Do 5pσ and 5fσ cross in KF²⁷⁺?

An electron in ℝ³ has H = −½Δ − 19/r_A − 9/r_B in atomic units, with A and B fixed R apart. In ξ = (r_A+r_B)/R and η = (r_B−r_A)/R, the level 5pσ has axial angular momentum m = 0, 3 nodes in ξ and one node in η, and 5fσ has m = 0, one node in ξ and 3 nodes in η (the names are those of the united atom). Are their energies E(R) ever equal?

Bounds are rounded outwards (lower ones down, upper ones up). The column "apart by at least" and the percentage come from the printed bounds.

5pσ starts from charge 28's 5p as −392/25 − 143.0R². 4sσ and 5pσ never cross, so at large R they end at −361/32 (n = 4 on A) and −361/50 (n = 5 on A), 5pσ with parabolic numbers n₁ = 3, n₂ = 1. There it is about −361/50 − 9/R + 135/(19R²).
5fσ starts from charge 28's 5f as −392/25 − 6.810R². 2sσ, 3pσ, 4dσ and 5fσ never cross, so at large R they end at −361/8 (n = 2 on A), −361/18 (n = 3 on A), −361/32 (n = 4 on A) and −81/8 (n = 2 on B), 5fσ with parabolic numbers n₁ = 1, n₂ = 0. There it is about −81/8 − 19/R + 19/(3R²).
These series put 5pσ lower at small R and 5fσ lower at large R.

With E = −2p²/R², 2r_Ar_B(H−E) is the sum of X = −∂(ξ²−1)∂ + p²(ξ²−1) − 28Rξ on ξ > 1 and Y = −∂(1−η²)∂ + p²(1−η²) − 10Rη on |η| < 1. 5pσ pairs X's fourth eigenvalue α with Y's second β, and 5fσ the second with the fourth. As α + β grows with p and vanishes at the level, a level is above a trial energy exactly when its α + β > 0 there. On Laguerre and Legendre series, X and Y are diagonal plus a sum of squares. Dropping the squares beyond a cut gives exact floors under α and β, and zeroing the coefficients beyond it gives ceilings.
At R = 0.2 and p = 0.567, 5pσ has α ≤ −2.55 and β ≤ 2.46, so α + β ≤ −0.09; 5fσ has α ≥ −12.1 and β ≥ 12.2, so α + β ≥ 0.1. So 5pσ < −2(0.567/0.2)² < 5fσ.
At R = 0.3 and p = 0.85, 5pσ has α ≥ −2.4 and β ≥ 2.8, so α + β ≥ 0.4; 5fσ has α ≤ −12.8 and β ≤ 12.5, so α + β ≤ −0.3. So 5fσ < −2(0.85/0.3)² < 5pσ.
Hence they cross between 0.2 and 0.3. At 0.3, cuts at N Laguerre and L Legendre terms give:
N | L | 5fσ | 5pσ | apart by at least | time
5 | 5 | [−16.8, −16.4] | [−19.8, −15.4] | overlap | 20 ms
6 | 5 | [−16.8, −16.4] | [−17.6, −15.4] | overlap | 20 ms
7 | 5 | [−16.74, −16.41] | [−15.83, −15.46] | 0.58 | 20 ms
8 | 7 | [−16.429, −16.428] | [−15.466, −15.465] | 0.962 | 20 ms

Bisecting [0.2, 0.3], with cuts that enclose each level to 1/30 of their difference before rounding:
R | 5pσ | 5fσ | lower | N, L (each the larger of the two levels')
0.25 | [−15.86, −15.85] | [−16.18, −16.16] | 5fσ | 9, 6
0.22 | [−16.082, −16.081] | [−16.045, −16.044] | 5pσ | 9, 7
0.24 | [−15.94, −15.93] | [−16.13, −16.12] | 5fσ | 9, 6
0.23 | [−16.008, −16.007] | [−16.083, −16.082] | 5fσ | 9, 7
0.225 | [−16.045, −16.044] | [−16.063, −16.062] | 5fσ | 9, 7
0.222 | [−16.067, −16.066] | [−16.052, −16.051] | 5pσ | 9, 7
0.224 | [−16.0518, −16.0517] | [−16.0591, −16.0589] | 5fσ | 9, 7
0.223 | [−16.0592, −16.0591] | [−16.0553, −16.0552] | 5pσ | 9, 7
0.2235 | [−16.0555, −16.0554] | [−16.0572, −16.0571] | 5fσ | 9, 7
A crossing lies in [0.223, 0.2235], a range of 0.22%. The product RE falls as R grows, by the virial theorem, so the energy there is between 0.2235×(−16.056)/0.223 ≥ −16.092 and 0.223×(−16.059)/0.2235 ≤ −16.023, using long cuts for 5pσ's floor at 0.2235 and its ceiling at 0.223.

There, uncertified, 5pσ has kinetic energy 14.4, ⟨ξ⟩ = 3.86 and ⟨η⟩ = −0.23 in its eigenfunctions of X and Y, and 5fσ has 16.9, 5.34 and −0.05, so the slopes differ by 2.5/0.223 ≈ 11. Both have m = 0, yet the non-crossing rule fails, because α is a further conserved quantity: about −2.55 for 5pσ and −12.3 for 5fσ.

Since RE falls, on a stretch [x, y] the difference 5pσ − 5fσ is at least (y × 5pσ's floor at y − x × 5fσ's ceiling at x)/y:
on [0.49, 0.6], (0.49×18.2 − 0.6×13.6)/0.6 ≥ 1.26;
on [0.423, 0.49], (0.423×17.4 − 0.49×14.2)/0.49 ≥ 0.820;
on [0.379, 0.423], (0.379×17 − 0.423×14.6)/0.423 ≥ 0.631;
on [0.348, 0.379], (0.348×16.7 − 0.379×14.9)/0.379 ≥ 0.434;
on [0.325, 0.348], (0.325×16.5 − 0.348×15.2)/0.348 ≥ 0.209;
on [0.307, 0.325], (0.307×16.4 − 0.325×15.3)/0.325 ≥ 0.191;
on [0.3, 0.307], (0.3×16.4 − 0.307×15.5)/0.307 ≥ 0.526.
That excludes a crossing from 0.3 to 0.6.